NH₃⁹⁺ as a chain of two pairs: a lower bound from the local energy of a combination of Slater functions

An electron moves around these fixed nuclei, with positions (x, y, z) in bohr:
  1: charge 7 at (0, 0, −0.005)
  2: charge 1 at (0, 0, 0.235)
  3: charge 1 at (0, 0, 0.595)
  4: charge 1 at (0, 0, 0.835)
E is the ground-state energy. In atomic units, without the constant repulsion between the nuclei, H = −∇²/2 + V, where V is the sum over the nuclei of −(charge)/(distance from the nucleus). Write Δ for ∇².
A variational calculation with many Gaussians gives E ≈ −31.321 (computed). The task is to prove a lower bound without a basis set.

Terms that are alike share a coefficient, and are written as sums:
  Σ is over all the nuclei
  Σ_A is over nucleus 1
  Σ_B is over nucleus 2
  Σ_C is over nucleus 3
  Σ_D is over nucleus 4
  Σ_K is over the pair (1, 2), 0.24 apart
  Σ_L is over the pair (3, 4), 0.24 apart
  Σ_M is over the pair (2, 3), 0.36 apart
Inside a sum, a is the electron's distance from the first nucleus and b from the second. So |∇a| = 1 and Δa = 2/a, and c = ∇a·∇b is the cosine of the angle between the directions to the two nuclei. Also r² = x² + y² + z².

For a positive function P, which may have cusps but no kink across a surface, the local energy of φ = P is
  W = Hφ/φ = V − ΔP/(2P).
For any state ψ, integration by parts gives ⟨ψ|H − W|ψ⟩ = ∫|∇ψ − ψ∇φ/φ|²/2 ≥ 0, so E ≥ inf W (Barta's inequality). If P is a linear combination of fixed functions, W ≥ a given bound is one linear constraint on the coefficients for each point, so the best bound comes from linear programs, and needs no integrals. Only a few constraints are active. Adding a multiple of f to P changes W at the rate ((V − W)f − Δf/2)/P. The sum of these rates, weighted by the active constraints' Lagrange multipliers, is the rate at which the best bound starts to change, so it gives the coefficient's sign. The exception is an f that outgrows P far away, as a negative coefficient would then make P negative. Limits are for ε → 0⁺. Where W diverges, the constraint is that its leading coefficient is not negative, and the rates are those of that coefficient. The rates use the printed coefficients. Multipliers and optimized values are only computed. The multipliers add up to 1, apart from those where W diverges, and negligible ones are left out. “Proved” means that P > 0 and W ≥ the bound were verified for all configurations by interval arithmetic on boxes, with 1/r as a coordinate far away, and with each pole bounded through its coefficient. Proved bounds are rounded down, and the gaps and their percentages come from the bounds and E as printed.

Far away, W tends to −k²/2 if P falls off as exp(−kr), so the bound can only approach E if k ≤ √(−2E) ≈ 7.91. Start with equal orbitals on all the nuclei, P = Σ(exp(−7a)). At a nucleus, W has a pole with coefficient 7/P minus the charge. For one nucleus of each kind:
  nucleus 1: P ≈ 1.204, coefficient −1.186
  nucleus 2: P ≈ 1.282, coefficient 4.460
  nucleus 3: P ≈ 1.282, coefficient 4.460
  nucleus 4: P ≈ 1.204, coefficient 4.814
A negative pole leaves W unbounded below, so this gives no bound.

Each new term comes from a scan of simple ones, with exponents and constants sized from the variational calculation. Every candidate in turn is added, with all the coefficients roughly optimized, and is set aside if that fails or makes them very large. One of the rest is picked by how close its bound comes to the computed E, with a penalty for a long formula. The other candidates shown are sampled afterwards, favouring those that gain, but leaving out any that beat it or nearly tie. Pairs of the candidates shown are tried too, though some may be skipped. A pair is kept only if it looks clearly better than those tried that include the term picked and have no tiny coefficient. The search also tries dropping a term that it added earlier. These tries are reported only when they are adopted.

Round 1. About 130 candidates are tried for a term βf, including these:
  f = Σ_L(exp(−5a − 5b)), Δf = Σ_L((−10/a − 10/b + 50 + 50c) exp(−5a − 5b)).
  f = exp(−10√(0.1 + r²)), Δf = (100r²/(0.1 + r²) + 10r²/((0.1 + r²)√(0.1 + r²)) − 30/√(0.1 + r²)) exp(−10√(0.1 + r²)).
  f = Σ_L(exp(−10a − 10b)), Δf = Σ_L((−20/a − 20/b + 200 + 200c) exp(−10a − 10b)).
  f = Σ_A(exp(−7a)/(0.5 + a)), Δf = Σ_A((−14/(a(0.5 + a)) + 49/(0.5 + a) − 2/(a(0.5 + a)²) + 14/(0.5 + a)² + 2/(0.5 + a)³) exp(−7a)).
  f = Σ_K(exp(−3.5a − 3.5b)/(a + b)), Δf = Σ_K((−7/(a(a + b)) − 7/(b(a + b)) + 24.5(1 + c)/(a + b) − 2/(a(a + b)²) − 2/(b(a + b)²) + 14(1 + c)/(a + b)² + 4(1 + c)/(a + b)³) exp(−3.5a − 3.5b)).
With all the coefficients optimized again:
  f | best β | bound
  Σ_L(exp(−5a − 5b)) | no bound
  exp(−10√(0.1 + r²)) | −7.3 | −51
  Σ_L(exp(−10a − 10b)) | no bound
  Σ_A(exp(−7a)/(0.5 + a)) | 3.0 | −37
  Σ_K(exp(−3.5a − 3.5b)/(a + b)) | 2.7 | −98
Keep Σ_A(exp(−7a)/(0.5 + a)), so that P = Σ(exp(−7a)) + β Σ_A(exp(−7a)/(0.5 + a)).
With β = 3, E ≥ −37.3 is proved, which leaves a gap of 6.0 to the computed E.
At the optimum, the active constraint is:
  (1) (0.01, 0, 0.12), 0.12 from nucleus 2: multiplier 1

Round 2. About 120 candidates are tried for a term γf, including these:
  f = Σ_C(a exp(−10a)), Δf = Σ_C((2/a − 40 + 100a) exp(−10a)).
  f = Σ_M((a + b)² exp(−3.5a − 3.5b)), Δf = Σ_M((4(a + b)/a − 7(a + b)²/a + 4(a + b)/b − 7(a + b)²/b + 4(1 + c) − 28(1 + c)(a + b) + 24.5(1 + c)(a + b)²) exp(−3.5a − 3.5b)). It outgrows P far away, so γ ≥ 0.
  f = Σ_L((a + b)² exp(−3.5a − 3.5b)), Δf = Σ_L((4(a + b)/a − 7(a + b)²/a + 4(a + b)/b − 7(a + b)²/b + 4(1 + c) − 28(1 + c)(a + b) + 24.5(1 + c)(a + b)²) exp(−3.5a − 3.5b)). It outgrows P far away, so γ ≥ 0.
  f = Σ_K(exp(−5.6a − 1.4b)), Δf = Σ_K((−11.2/a − 2.8/b + 1.96(17 + 8c)) exp(−5.6a − 1.4b)).
With all the coefficients optimized again:
  f | rate at (1) | best γ | bound
  Σ_C(a exp(−10a)) | −0.061 | −7.0 | −36.8
  Σ_M((a + b)² exp(−3.5a − 3.5b)) | −0.28 | no gain (meaning under about 1% of what is left to gain)
  Σ_L((a + b)² exp(−3.5a − 3.5b)) | −0.21 | no gain
  Σ_K(exp(−5.6a − 1.4b)) | 2.5 | 7.0 | −33.5
Keep Σ_K(exp(−5.6a − 1.4b)), so that P = Σ(exp(−7a)) + β Σ_A(exp(−7a)/(0.5 + a)) + γ Σ_K(exp(−5.6a − 1.4b)).
With γ = 7 and β = 6, E ≥ −33.5 is proved, which leaves a gap of 2.2.
At the optimum, the active constraint is:
  (1) (0, 0, −0.18), 0.18 from nucleus 1: multiplier 1

Round 3. So far k = 7. Try other values in P = Σ(exp(−ka)) + β Σ_A(exp(−ka)/(0.5 + a)) + γ Σ_K(exp(−0.8ka − 0.2kb)), optimizing the coefficients for each:
  k = 5.6: set aside (meaning that the optimization failed, or made a coefficient far larger)
  k = 6.3: set aside
  k = 6.8: set aside
  k = 7: −33.45
  k = 7.4: −34.37
  k = 7.9: −35.40
So k stays at 7.

Round 4. About 120 candidates are tried for a term δf, including these:
  f = Σ_K(exp(−7a)/(0.5 + b)), Δf = Σ_K((−14/(a(0.5 + b)) + 49/(0.5 + b) − 2/(b(0.5 + b)²) + 14c/(0.5 + b)² + 2/(0.5 + b)³) exp(−7a)).
  f = Σ_K(ab exp(−10a − 10b)), Δf = Σ_K((2a/b + 2b/a − 20a(2 + c) − 20b(2 + c) + 2c + 200ab(1 + c)) exp(−10a − 10b)).
  f = Σ_D(a exp(−10a)), Δf = Σ_D((2/a − 40 + 100a) exp(−10a)).
  f = Σ_A(a exp(−10a)), Δf = Σ_A((2/a − 40 + 100a) exp(−10a)).
  f = Σ_A(exp(−7a)), Δf = Σ_A((49 − 14/a) exp(−7a)).
With all the coefficients optimized again:
  f | rate at (1) | best δ | bound
  Σ_K(exp(−7a)/(0.5 + b)) | −0.14 | −8.0 | −33.12
  Σ_K(ab exp(−10a − 10b)) | −0.00089 | −180 | −33.40
  Σ_D(a exp(−10a)) | −0.00038 | no gain
  Σ_A(a exp(−10a)) | 0.14 | 13 | −32.03
  Σ_A(exp(−7a)) | 0.28 | 13 | −32.22
Keep Σ_A(a exp(−10a)), so that P = Σ(exp(−7a)) + β Σ_A(exp(−7a)/(0.5 + a)) + γ Σ_K(exp(−5.6a − 1.4b)) + δ Σ_A(a exp(−10a)).
With δ = 13, γ = 7 and β = 5.7, E ≥ −32.04 is proved, which leaves a gap of 0.72.
At the optimum, the active constraints are:
  (1) (0.25, 0, 0.19), 0.25 from nucleus 2: multiplier 0.7
  (2) (0, 0, −0.08), 0.075 from nucleus 1: multiplier 0.3

Round 5. About 120 candidates are tried for a term ηf, including these:
  f = Σ_C(a exp(−10a)).
  f = Σ_B(a exp(−7a)), Δf = Σ_B((2/a − 28 + 49a) exp(−7a)). It outgrows P far away, so η ≥ 0.
  f = Σ_K((a + b) exp(−3.5a − 3.5b)), Δf = Σ_K((2/a − 7(a + b)/a + 2/b − 7(a + b)/b − 14(1 + c) + 24.5(1 + c)(a + b)) exp(−3.5a − 3.5b)). It outgrows P far away, so η ≥ 0.
  f = Σ_C(a exp(−20a)), Δf = Σ_C((2/a − 80 + 400a) exp(−20a)).
With all the coefficients optimized again:
  f | rates at (1), (2) | weighted sum | best η | bound
  Σ_C(a exp(−10a)) | −0.019, −0.0071 | −0.015 | −2.1 | −32.00
  Σ_B(a exp(−7a)) | 0.36, −0.20 | 0.19 | 3.6 | −31.72
  Σ_K((a + b) exp(−3.5a − 3.5b)) | 0.55, −0.40 | 0.27 | 2.6 | −31.80
  Σ_C(a exp(−20a)) | −0.0020, −0.000019 | −0.0014 | −13 | −32.01
Keep Σ_B(a exp(−7a)), so that P = Σ(exp(−7a)) + β Σ_A(exp(−7a)/(0.5 + a)) + γ Σ_K(exp(−5.6a − 1.4b)) + δ Σ_A(a exp(−10a)) + η Σ_B(a exp(−7a)).
With η = 3.6, δ = 27, γ = 11 and β = 10.45, E ≥ −31.73 is proved, which leaves a gap of 0.41.
At the optimum, the active constraints are:
  (1) (0.19, 0, 0.13), 0.22 from nucleus 2: multiplier 0.73
  (2) (0, 0, −0.07), 0.065 from nucleus 1: multiplier 0.27
  (3) (ε, 0, 0.235), on nucleus 2: the coefficient of 1/ε in W, multiplier 0.25

Round 6. About 120 candidates are tried for a term ζf, including these:
  f = Σ_M(b exp(−7a)), Δf = Σ_M((2/b − 14b/a + 49b − 14c) exp(−7a)).
  f = Σ_L(exp(−7a)/(0.5 + b)), Δf = Σ_L((−14/(a(0.5 + b)) + 49/(0.5 + b) − 2/(b(0.5 + b)²) + 14c/(0.5 + b)² + 2/(0.5 + b)³) exp(−7a)).
  f = z exp(−7√(0.1 + r²))/(0.1 + r²), Δf = (−35z/((0.1 + r²)√(0.1 + r²)) − 10z/(0.1 + r²)² + 49r²z/(0.1 + r²)² + 35r²z/((0.1 + r²)²√(0.1 + r²)) + 8r²z/(0.1 + r²)³) exp(−7√(0.1 + r²)).
  f = Σ_L(exp(−3.5a − 3.5b)), Δf = Σ_L((−7/a − 7/b + 24.5(1 + c)) exp(−3.5a − 3.5b)).
  f = Σ_M(exp(−3.5a − 7b)), Δf = Σ_M((−7/a − 14/b + 61.25 + 49c) exp(−3.5a − 7b)).
With all the coefficients optimized again:
  f | rates at (1), (2), (3) | weighted sum | best ζ | bound
  Σ_M(b exp(−7a)) | 0.15, −0.32, 0.29 | 0.096 | 0.53 | −31.68
  Σ_L(exp(−7a)/(0.5 + b)) | −0.086, −0.037, −0.010 | −0.075 | −0.54 | −31.68
  z exp(−7√(0.1 + r²))/(0.1 + r²) | 0.34, −0.054, −0.013 | 0.23 | 0.46 | −31.62
  Σ_L(exp(−3.5a − 3.5b)) | −0.041, −0.022, −0.0047 | −0.037 | −1.1 | −31.68
  Σ_M(exp(−3.5a − 7b)) | −0.058, −0.020, 0.027 | −0.041 | −0.29 | −31.71
Keep z exp(−7√(0.1 + r²))/(0.1 + r²), so that P = Σ(exp(−7a)) + β Σ_A(exp(−7a)/(0.5 + a)) + γ Σ_K(exp(−5.6a − 1.4b)) + δ Σ_A(a exp(−10a)) + η Σ_B(a exp(−7a)) + ζz exp(−7√(0.1 + r²))/(0.1 + r²).
With ζ = 0.46, η = 3.5, δ = 28, γ = 9.8 and β = 10.2, E ≥ −31.63 is proved, which leaves a gap of 0.31.

In all, P = Σ(exp(−7a)) + 10.2 Σ_A(exp(−7a)/(0.5 + a)) + 9.8 Σ_K(exp(−5.6a − 1.4b)) + 28 Σ_A(a exp(−10a)) + 3.5 Σ_B(a exp(−7a)) + 0.46z exp(−7√(0.1 + r²))/(0.1 + r²)
gives E ≥ −31.63. The gap is 0.99% of the binding energy, −E.